25 free fermions in an octomino

· A B C D
E F G H ·

A to H are unit squares. Spinless fermions fill the lowest 25 levels λₙ of the continuum −∇² in their union, which has hard walls. Bound each level and the total energy. Which level is sin πx sin πy?

Bounds are rounded outwards (lower ones down, upper ones up). Gaps and percentages come from the printed bounds.

With area 8, the Li–Yau bound on the sum is 2π×25²/8 ≥ 490.8. Cutting the region into rectangles, and freeing each side that isn't entirely wall, lowers every level. A rectangle's levels are π² times the sum of (half-waves/length)² along x and y:

piece | size | hard on | levels/π²
ABCFGH | 3×2 | bottom, top | 0 + (1/2)² = 1/4; (1/3)² + (1/2)² = 13/36; (2/3)² + (1/2)² = 25/36; 0 + 1 = 1; (1/3)² + 1 = 10/9; 1 + (1/2)² = 5/4; (2/3)² + 1 = 13/9; 1 + 1 = 2; (4/3)² + (1/2)² = 73/36; 0 + (3/2)² = 9/4; (1/3)² + (3/2)² = 85/36; (2/3)² + (3/2)² = 97/36; (4/3)² + 1 = 25/9; (5/3)² + (1/2)² = 109/36; 1 + (3/2)² = 13/4; (5/3)² + 1 = 34/9; 0 + 2² = 4; (4/3)² + (3/2)² = 145/36; (1/3)² + 2² = 37/9; 2² + (1/2)² = 17/4; too high: (2/3)² + 2² = 40/9
D | 1×1 | right, bottom, top | (1/2)² + 1 = 5/4; (3/2)² + 1 = 13/4; (1/2)² + 2² = 17/4; too high: (3/2)² + 2² = 25/4
E | 1×1 | left, bottom, top | (1/2)² + 1 = 5/4; (3/2)² + 1 = 13/4; (1/2)² + 2² = 17/4; too high: (3/2)² + 2² = 25/4

Hard partitions raise every level:

piece | size | levels/π²
ABCFGH | 3×2 | (1/3)² + (1/2)² = 13/36; (2/3)² + (1/2)² = 25/36; (1/3)² + 1 = 10/9; 1 + (1/2)² = 5/4; (2/3)² + 1 = 13/9; 1 + 1 = 2; (4/3)² + (1/2)² = 73/36; (1/3)² + (3/2)² = 85/36; (2/3)² + (3/2)² = 97/36; (4/3)² + 1 = 25/9; (5/3)² + (1/2)² = 109/36; 1 + (3/2)² = 13/4; (5/3)² + 1 = 34/9; (4/3)² + (3/2)² = 145/36; (1/3)² + 2² = 37/9; 2² + (1/2)² = 17/4; (2/3)² + 2² = 40/9; 1 + 2² = 5; 2² + 1 = 5; too high: (5/3)² + (3/2)² = 181/36
D, E | 1×1 | 1 + 1 = 2; 1 + 2² = 5; 2² + 1 = 5; too high: 2² + 2² = 8

Crouzeix–Raviart levels μₙ on triangles of diameter at most h give 1/λₙ ≤ 1/μₙ + (0.1893h)² (Liu). This proves λ₂₇ ≥ 52.6, which lets the Lehmann–Goerisch method turn 26 piecewise polynomial Ritz functions into lower bounds. Level by level, there are four lower bounds and two upper ones:

n | ≥ cut | ≥ enclosing 5×2 box | ≥ Liu | ≥ Lehmann | ≤ Ritz | ≤ partitioned
1 | 2.46 | 2.86 | 3.42 | 3.438 | 3.439 | 3.57
2 | 3.56 | 4.04 | 6.21 | 6.249 | 6.250 | 6.86
3 | 6.85 | 6.02 | 10.01 | 10.101 | 10.102 | 10.97
4 | 9.86 | 8.78 | 10.58 | 10.643 | 10.644 | 12.34
5 | 10.96 | 10.26 | 13.19 | 13.289 | 13.290 | 14.26
6 | 12.33 | 11.44 | 13.49 | 13.561 | 13.562 | 19.74
7 | 12.33 | 12.33 | 16.04 | 16.137 | 16.138 | 19.74
8 | 12.33 | 13.42 | 19.57 | 19.739 | 19.740 | 19.74
9 | 14.25 | 16.18 | 19.60 | 19.757 | 19.758 | 20.02
10 | 19.73 | 16.67 | 22.94 | 23.200 | 23.201 | 23.31
11 | 20.01 | 19.73 | 24.30 | 24.538 | 24.539 | 26.60
12 | 22.20 | 21.81 | 25.85 | 26.149 | 26.150 | 27.42
13 | 23.30 | 22.60 | 28.10 | 28.479 | 28.480 | 29.89
14 | 26.59 | 23.78 | 29.79 | 30.145 | 30.147 | 32.08
15 | 27.41 | 24.08 | 30.63 | 31.028 | 31.030 | 37.29
16 | 29.88 | 25.75 | 35.90 | 36.412 | 36.414 | 39.76
17 | 32.07 | 27.73 | 36.76 | 37.448 | 37.451 | 40.58
18 | 32.07 | 28.52 | 38.25 | 38.859 | 38.862 | 41.95
19 | 32.07 | 29.21 | 39.75 | 40.524 | 40.528 | 43.87
20 | 37.28 | 32.07 | 40.88 | 41.712 | 41.716 | 49.35
21 | 39.47 | 34.44 | 42.76 | 43.523 | 43.531 | 49.35
22 | 39.75 | 35.13 | 44.05 | 44.912 | 44.921 | 49.35
23 | 40.57 | 36.41 | 44.31 | 45.171 | 45.178 | 49.35
24 | 41.94 | 39.87 | 48.40 | 49.314 | 49.351 | 49.35
25 | 41.94 | 41.05 | 48.40 | 49.314 | 49.351 | 49.35

Below, bracketing sums the cut and partitioned columns, and the finer Liu row and the last row sum theirs. The other rows are separate runs. Rows with a polynomial degree use Lehmann–Goerisch and Ritz, on meshes that are plain or graded towards the re-entrant corners. Liu's totals are compared with the last upper bound.

method | size | total ≥ | total ≤ | gap/upper | time
bracketing | 3 and 3 pieces | 591 | 767 | 23% | –
Liu, h = 0.35 | 356 edges | 569.9 | – | 19% | 80 ms
Liu, h = 0.088 | 6032 edges | 693.1 | – | 1.5% | 1.1 s
degree 2 | 101 functions | no bound, as Ritz value 26 is 58.56 | 763.9 | – | 7 ms
degree 3 | 247 functions | 658 | 711 | 7.5% | 30 ms
degree 3, graded | 451 functions | 667 | 709 | 5.9% | 50 ms
degree 5, graded | 1891 functions | 703.64 | 703.78 | 0.020% | 0.2 s

The function sin πx sin πy vanishes on every grid line, so 2π² = 19.739… is an exact level. Only the enclosure of λ₈ contains it, so it is that level, and simple. It has 8 nodal domains, which is all that Courant's theorem allows.